The transverse-field Ising model on a 12-site fragment of the face-centred cubic lattice, at Γ = 2

With Pauli matrices on 12 sites, H = C − Γ Σ Xᵢ and C = Σ J ZᵢZⱼ over 27 bonds:
J = 2 on 3–9, 4–8, 4–10, 5–9
J = 1 on 1–3, 3–8, 4–5, 5–10, 8–9, 10–12
J = −1 on 1–4, 1–5, 2–3, 2–7, 2–8, 3–4, 3–7, 4–9, 5–6, 5–11, 6–10, 6–11, 7–8, 8–12, 9–10, 9–12, 10–11
Bound the lowest energy E₀.

Bounds are rounded outwards (lower ones down, upper ones up), and the values g(b) are rounded down before they are summed. Errors come from the printed bounds.

C is least, −19, in 2 configurations, such as {2,3,5,6,7,8,10,11} down, which frustrates 1–5, 3–4, 3–8, 5–10, 8–12, 9–10. So −19 − 12×2 = −43 ≤ E₀ ≤ −24, the energy with every X = 1. Give each site half of its bonds' energy, of size at most ½Σ|J|. Xᵢ anticommutes with that, so E₀ ≥ −6×√(2² + 1.5²) − 4×√(2² + 3.5²) − 2×√(2² + 4²) ≥ −40.069. That ignores frustration. Sharing out only 0.55C, and bounding the rest by C's minimum, E₀ ≥ −0.45×19 − 6×√(2² + 0.825²) − 4×√(2² + 1.925²) − 2×√(2² + 2.2²) ≥ −38.581.

No off-diagonal element is positive, so E₀ ≥ min Hψ/ψ over configurations, for any ψ > 0 (Barta). Take ψ = r^(C/2) with r = 0.82. If flipping site i raises C by 2bᵢ, then Hψ/ψ = Σ g(bᵢ) with g(b) = −b/2 − 2×0.82ᵇ, which is at least −4.409 at b = 8, −3.999 at 7, −3.609 at 6, −3.242 at 5, −2.905 at 4, −2.603 at 3, −2.345 at 2, −2.14 at 1, −2 at 0, −1.94 at −1, −1.975 at −2, −2.128 at −3, −2.424 at −4, −2.895 at −5, −3.579 at −6, −4.523 at −7, −5.785 at −8. The worst configuration at 8 of the 20 values of C:
C | configurations | down spins of the worst | Hψ/ψ
−19 | 2 | {2,3,5,6,7,8,10,11} | 2g(6) + 8g(3) + 2g(1) ≥ −32.322
−17 | 4 | {1,4,9} | g(6) + g(5) + g(4) + 6g(3) + 2g(1) + g(−1) ≥ −31.594
−15 | 10 | {4,9} | 2g(5) + 2g(4) + 4g(3) + 2g(1) + 2g(−1) ≥ −30.866
−7 | 288 | {2…8,10,11} | g(5) + g(4) + 4g(3) + 2g(1) + 3g(−1) + g(−6) ≥ −30.238
1 | 396 | {2,3,4,5,7,8,10} | g(5) + g(4) + 2g(3) + g(1) + 4g(−1) + g(−3) + g(−5) + g(−6) ≥ −29.855
7 | 288 | {1,3,5,6,9,11} | 2g(3) + 4g(1) + 2g(−1) + 2g(−5) + 2g(−6) ≥ −30.594
13 | 70 | {1,3,6,9,11} | g(3) + 2g(1) + 3g(−1) + g(−2) + 2g(−3) + g(−5) + g(−7) + g(−8) ≥ −32.137
19 | 2 | {1,3,6,8,9,11} | 4g(−1) + 4g(−3) + 2g(−4) + 2g(−7) ≥ −30.166
The other 12 values of C give at least −31.08, so Barta's bound is E₀ ≥ −32.322.

The eigenvector certifies −28.63995 ≤ E₀ ≤ −28.63994. It has mean X ≈ 0.80, and weight ≈ 0.066 on the 2 minima of C. Optimized Barta and Rayleigh bounds, with sizes counted after symmetry, and errors from that upper end relative to the 4.63994 that it gains below −24:
  log ψ ∝ C (1 parameter): −32.288 (79%) and −28.347 (6.3%)
  a weight per bond (12 parameters): −30.218 (34%) and −28.464 (3.8%)
  + ZᵢZⱼ at distance 2 (22 parameters, 0.2 s): −29.356 (15%) and −28.611 (0.62%)
  + all ZᵢZⱼ (26 parameters, 0.1 s): −29.248 (13%) and −28.625 (0.32%)
  + any function of each bᵢ (44 parameters, 0.6 s): −28.944 (6.6%) and −28.6327 (0.16%)
Minimizing ⟨H⟩ subject only to ⟨O†O⟩ ≥ 0 needs no enumeration. It gives −29.288 (14%; 83 moments) with O spanned by 1 and single Paulis, −29.288 (14%; 256 moments) with bond ZZ too and −28.676 (0.78%; 1956 moments, 5 s) with all bond strings.

The two simple lower bounds at other fields, each retuned, with wC shared out among the sites and the rest bounded by C's minimum:
Γ | w | anticommutation ≥ | r | Barta ≥ | E₀ ≤
0.25 | 0.05 | −21.48 | 0.6 | −19.76 | −19.15
1 | 0.25 | −28.81 | 0.7383 | −24.03 | −21.40
3 | 0.8 | −48.38 | 0.8638 | −42.15 | −39.09
10 | 1 | −124.60 | 0.9522 | −122.05 | −120.95